A one-dimensional cluster ABC with contact forces

The real line holds one particle A of mass 9, one particle B of mass 5 and a fixed centre C. H = Σpᵢ²/2mᵢ + Σgᵢⱼδ(xᵢ − xⱼ) over three pairs (ħ = 1), where g(AB) = −3, g(AC) = −2 and g(BC) = −2. Is ABC stable, and where is the bottom E of its spectrum?

Decimal bounds, including those on the margin of stability, are rounded outwards (lower ones down, upper ones up). Percentages come from the printed bounds.

A pair of reduced mass μ has the cusp exp(−κ|x|), with κ = −μg: κ(AB) = 3 × 45/14 = 135/14, κ(AC) = 2 × 9 = 18 and κ(BC) = 2 × 5 = 10. So AB is bound at −½ × 135/14 × 3 = −405/28, AC is bound at −½ × 18 × 2 = −18 and BC is bound at −½ × 10 × 2 = −10.

Share each particle's kinetic energy equally among its attractive pairs (two for A, two for B), which then have reduced masses μ(AB) = 45/7, μ(AC) = 18 and μ(BC) = 10. That gives E ≥ −Σμg²/2 = −1189/14 ≥ −84.9286.

Barta: E is at least the least Hψ/ψ of any positive ψ. The product ψ of the three cusps cancels every δ, and decays in each gap at the rate a = Σκ of the pairs spanning it. With vᵢ = −∂ᵢ ln ψ/mᵢ, the three orderings up to reflection have
ordering | a | v | Hψ/ψ = −Σ½mv² | probability
ABC | 387/14, 28 | −43/14, −1/14, 0 | −16641/392 − 5/392 = −1189/28 | 275/1054
ACB | 387/14, 275/14 | −43/14, 0, 55/14 | −16641/392 − 15125/392 = −2269/28 | 196/527
BAC | 275/14, 28 | −55/14, −13/14, 0 | −15125/392 − 1521/392 = −1189/28 | 387/1054
The least value, in ACB, proves E ≥ −2269/28 ≥ −81.0358. The probabilities go as 1/Πa, and averaging gives E ≤ −838283/14756 ≤ −56.8096.

The v need not be a gradient. Squaring ∂ᵢ + mᵢvᵢ proves E ≥ −max Σ½mv² whenever the separation speeds of two neighbours, before and after their exchange, add up to at least −2g: 6 for AB, 4 for AC and 4 for BC. The centre C keeps v = 0. The optimum rounds to this, with v reversed and negated in mirror images.
ordering | v | Σ½mv²
ABC | −3.57, −0.66, 0 | 58.44105
ACB | −2.62, 0, 3.34 | 58.7788
BAC | −4.47, −1.38, 0 | 58.52205
In ACB, for instance, AC has 2.62 + 1.38 = 4 with CAB and CB has 3.34 + 0.66 = 4 with ABC. Hence E ≥ −58.7788.

For an upper bound, let the rate in a gap depend freely on the two groups that it separates: a = 27.2 for A–BC, 19.2 for B–AC and 31 for C–AB.
ordering | probability | v | Σ½mv² | contacts Σga
ABC | 0.2481 | −136/45, −0.76, 0 | 42.55 | −81.6 − 62 = −143.6
ACB | 0.4005 | −136/45, 0, 3.84 | 77.97 | −54.4 − 38.4 = −92.8
BAC | 0.3514 | −3.84, −59/45, 0 | 44.60 | −57.6 − 62 = −119.6
The unrounded entries give E ≤ −57.3655, and sums of 3, 8 and 24 such functions give −57.5506, −57.8698 and −57.9536 (0.73 s).

Against E ≤ −57.9536, relative gaps are 47% for shared kinetic energy, 40% for Barta and 1.2% for the unrounded v, whose bound is −58.6239 (8 ms). Uncertified, the optimum's multipliers (and the trial state) give probability 0.466 (0.431) to ACB, 0.315 (0.333) to BAC and 0.219 (0.236) to ABC, while ⟨δ⟩ is 14.09 (13.78) for AB, 21.94 (21.88) for AC and 15.55 (15.40) for BC.

Thresholds are −18 for B + AC, −405/28 for C + AB and −10 for A + BC. So ABC is stable, by at least 39.9536 and at most 40.6239, against B + AC.